Weighted cluster bounds for the mass-imbalanced Hubbard model on the Cairo pentagonal lattice at n = 1

Spin-½ electrons move on an infinite two-dimensional lattice with sites A, B, C, D, E and F in each cell. Each cell's bonds, with the far end's cell offset in brackets, are of two types:
  α: A–C, A–E, B–D, B–E, B–F(1,0), D–A(1,0), B–C(0,1), F–A(0,1)
  β: C–D, E–F
Coordination numbers are 4 for A and B, and 3 for C, D, E and F.

  H = Σ_bonds [−t↑ T↑_ij − t↓ T↓_ij] + Σ_sites U d_i,

with T↑_ij = c†_i↑ c_j↑ + h.c., T↓_ij = c†_i↓ c_j↓ + h.c., n_i = n_i↑ + n_i↓ and d_i = n_i↑ n_i↓. Here t↑ = 1, t↓ = 0.8 and U = 6. There is n = 1 electron per site, with any magnetization, and e is the ground-state energy per site. How well do clusters of 2 to 8 sites bound e from below?

Bounds are rounded outwards (lower ones down, upper ones up), and levels are rounded down unless marked “about”. Unless stated otherwise, gaps and percentages come from the printed numbers.

Single bonds. Sharing each site's terms equally among its bonds writes H − μ Σ n_i, with μ = 3, as a sum of two-site operators h.
  α, 8 per cell (1 = A, 2 = C): h = −T↑_12 − 0.8 T↓_12 + 1.5 d_1 + 2 d_2 − 0.75 n_1 − n_2. With N = 0 to 4 electrons the lowest levels are 0, −0.875 − 0.125√65 ≥ −1.8828, −2.8765, −0.875 − 0.125√65 ≥ −1.8828 and 0.
  β, 2 per cell (1 = C, 2 = D): h = −T↑_12 − 0.8 T↓_12 + 2(d_1 + d_2) − (n_1 + n_2). The levels are 0, −2, −1 − 0.2√106 ≥ −3.0592, −2 and 0.
A cell has ⟨Σ n_i⟩ = 6, so e ≥ [8 × (−2.8765) + 2 × (−3.0592) + 3 × 6]/6 ≥ −1.8551.

Upper bounds come from trial states. Uncorrelated sites, filled at random so as to minimize just the on-site terms, have energy 0. A Hartree–Fock state in a doubled cell (local spins up to 0.44, hardly any net spin) gives e ≤ −0.3840. Separate strips holding 9/10 of the bonds, in matrix-product states of bond dimension 120, give e ≤ −0.4139. A gap is the distance from a lower bound to −0.4139, relative to the energy 0.4139 gained over the uncorrelated sites.

Anderson's clusters. Averaging a ground state over the lattice's symmetries keeps its energy and gives equivalent terms equal means. The equivalent sites are A ~ B and C ~ D ~ E ~ F. So if a cluster operator h has the same total coefficient, for each type of term, as one cell of H − μ Σ n_i, then 6e − 6μ = ⟨h⟩, which is at least the lowest level λ of h over all sectors of particle number and Sᶻ. Each bound has its own best μ, and a cluster's means refer to a mixture of the lowest states of h with the right density. The table gives the lower bound on e when each total is shared equally, and when the shares are optimized. Sites are named by position, so B10 is site B of cell (1,0).
row | sites | shape | bonds | largest sector | equal weights | optimized | gap | seconds
(a) | A00 C00 D00 | path | 1α 1β | 9 | −1.6379 | −1.3823 | 234% | 0.1
(b) | A00 C00 D00 E00 | path | 2α 1β | 36 | −1.1262 | −1.0327 | 150% | 0.2
(c) | A00 B00 E00 F00 | star | 2α 1β | 36 | −1.0605 | −0.8427 | 104% | 0.1
(d) | A00 B00 C00 D00 E00 | 5-ring | 4α 1β | 100 | −0.7950 | −0.7899 | 91% | 0.3
(e) | A00 B00 C00 D00 A10 | tree | 3α 1β | 100 | −1.0120 | −0.8427 | 104% | 0.4
(f) | A00 B00 C00 D00 E00 F00 | 5-ring, one dangling site | 4α 2β | 400 | −0.8932 | −0.7273 | 76% | 1
(g) | B00 A01 B01 C01 D01 A11 | tree | 4α 1β | 400 | −0.8289 | −0.8289 | 100% | 0.4
(h) | A00 B00 C00 D00 E00 F00 C01 | 5-ring, two dangling sites | 5α 2β | 1225 | −0.8095 | −0.6880 | 66% | 5
(i) | A00 B00 D00 E00 F00 C01 F10 | tree | 5α 1β | 1225 | −0.8798 | −0.6557 | 58% | 4
(j) | B00 D00 A10 B10 E10 F10 A11 C11 | two 5-rings | 8α 1β | 4900 | −0.7325 | −0.6680 | 61% | 12
(k) | B00 C00 D00 A10 B10 E10 F10 A11 | 5-ring, three dangling sites | 6α 2β | 4900 | −0.8188 | −0.6748 | 63% | 22
With equal weights (f), (g), (h), (i) and (k) each lose to some smaller cluster. Optimized, (f) with 6 sites beats every equal-weight row. At equal size, optimized (i) beats (h) despite having fewer bonds.

Number the sites as listed, from 1. Row (a) has bonds α 12, β 23. Its optimized weights, at μ = 3, round to
  h = −6.4 T↓_12 − 1.6 T↓_23 − 8 T↑_12 − 2 T↑_23 + 12 d_1 + 24.03 d_2 − 0.03 d_3 − 6 n_1 − 12.01 n_2 + 0.01 n_3.
With 0, 1, 2, … electrons the lowest levels are about 0.00, −17.70, −26.290, −26.293, −26.300, −17.71, 0.00. The proved minimum gives e ≥ [−26.3001 + 3 × 6]/6 ≥ −1.3834. A separate certificate, not shown, has less rounded coefficients, and its own minimum over all particle numbers gives −1.3823.

Row (d) has bonds α 13 15 24 25, β 34. Its optimized weights, at μ = 3.12, round to
  h = −3.13(T↓_13 + T↓_24)/2 − 3.27(T↓_15 + T↓_25)/2 − 1.6 T↓_34 − 3.85(T↑_13 + T↑_24)/2 − 4.15(T↑_15 + T↑_25)/2 − 2 T↑_34 + 12(d_1 + d_2)/2 + 15.09(d_3 + d_4)/2 + 8.91 d_5 − 6.24(n_1 + n_2)/2 − 7.85(n_3 + n_4)/2 − 4.63 n_5.
The levels are about 0.00, −7.80, −14.04, −18.33, −21.71, −23.460, −23.02, −19.25, −14.94, −8.33, −1.44. The proved minimum gives e ≥ [−23.4603 + 3.12 × 6]/6 ≥ −0.7901. A separate certificate with less rounded coefficients gives −0.7899.

Row (f) has bonds α 13 15 24 25, β 34 56. Its optimized weights, at μ = 2.62, round to
  h = −2.05(T↓_13 + T↓_24)/2 − 4.35(T↓_15 + T↓_25)/2 − 0.85 T↓_34 − 0.75 T↓_56 − 2.14(T↑_13 + T↑_24)/2 − 5.86(T↑_15 + T↑_25)/2 − 0.85 T↑_34 − 1.15 T↑_56 + 12(d_1 + d_2)/2 + 5.85(d_3 + d_4)/2 + 18.23 d_5 − 0.08 d_6 − 5.24(n_1 + n_2)/2 − 1.96(n_3 + n_4)/2 − 8.52 n_5.
The levels are about 0.00, −10.78, −15.42, −17.69, −19.36, −20.084, −20.086, −20.084, −19.23, −16.34, −12.65, −7.31, 4.56. The proved minimum gives e ≥ [−20.0858 + 2.62 × 6]/6 ≥ −0.7277. A separate certificate with less rounded coefficients gives −0.7273.

Row (i) has bonds α 14 23 24 26 27, β 45. In its certificate, at μ = 3, h is the sum over rows of the coefficient times the average of the operators.
operators | equal share | mean at equal shares (uncertified) | optimized coefficient, rounded
T↑_ij on α bonds, total −8:
  T↑_14 | 1/5 | 0.41 | −1.46
  T↑_23, T↑_26, T↑_27 | 3/5 | 0.45 | −3.46
  T↑_24 | 1/5 | 0.28 | −3.08
T↓_ij on α bonds, total −6.4:
  T↓_14 | 1/5 | 0.40 | −1.16
  T↓_23, T↓_26, T↓_27 | 3/5 | 0.45 | −2.8
  T↓_24 | 1/5 | 0.28 | −2.44
d_i on A and B, total 12:
  d_1 | 1/2 | 0.05 | −0.32
  d_2 | 1/2 | 0.14 | 12.32
d_i on C, D, E and F, total 24:
  d_3, d_6, d_7 | 3/5 | 0.06 | 1.73
  d_4 | 1/5 | 0.14 | 19.95
  d_5 | 1/5 | 0.10 | 2.32
n_i on A and B, total −6:
  n_1 | 1/2 | 1.00 | 0.16
  n_2 | 1/2 | 1.00 | −6.16
n_i on C, D, E and F, total −12:
  n_3, n_6, n_7 | 3/5 | 1.00 | −0.87
  n_4 | 1/5 | 1.00 | −9.97
  n_5 | 1/5 | 1.00 | −1.16
The terms that leave no choice add −2 T↑_45 − 1.6 T↓_45.
The levels are about 0.00, −12.18, −18.91, −20.47, −21.51, −21.73, −21.934, −21.934, −21.934, −21.73, −21.51, −20.48, −18.92, −12.18, 0.00. The proved minimum gives e ≥ [−21.9341 + 3 × 6]/6 ≥ −0.6557. Equal weights let ⟨T↓_23⟩ exceed ⟨T↓_24⟩ by 0.17, and the optimum brings both to about 0.39.

Reweighting (i) gains 0.2241, or 48% of its gap at equal weights. By the unrounded bounds of separate runs, reweighting only d_i gives 16% of that gain, only T↑_ij gives 5%, only T↓_ij gives 4% and only n_i gives under 1%. Reweighting all but d_i gives 6%, all but T↑_ij gives 86%, all but T↓_ij gives 90% and all but n_i gives 30%.

The gap 0.2418 of (i) splits among the terms of H by the difference of their uncertified means:
term | coefficient per site | mean in the bound | in the best trial state | part of the gap
T↑_ij on α bonds | −4/3 | 0.3902 | 0.2356 | 0.2061
T↓_ij on α bonds | −16/15 | 0.3872 | 0.2258 | 0.1722
T↑_ij on β bonds | −1/3 | 0.4550 | 0.3463 | 0.0362
T↓_ij on β bonds | −4/15 | 0.4517 | 0.3384 | 0.0302
d_i on A and B | 2 | 0.1077 | 0.0624 | −0.0906
d_i on C, D, E and F | 4 | 0.0836 | 0.0555 | −0.1124
These approximate parts add up to 0.2417.

Result: −0.6557 ≤ e ≤ −0.4139, a gap of 58%. The lower bound comes from row (i), as worked above. The best mean-field energy found, −0.3840, is too high by 0.0299 to 0.2717.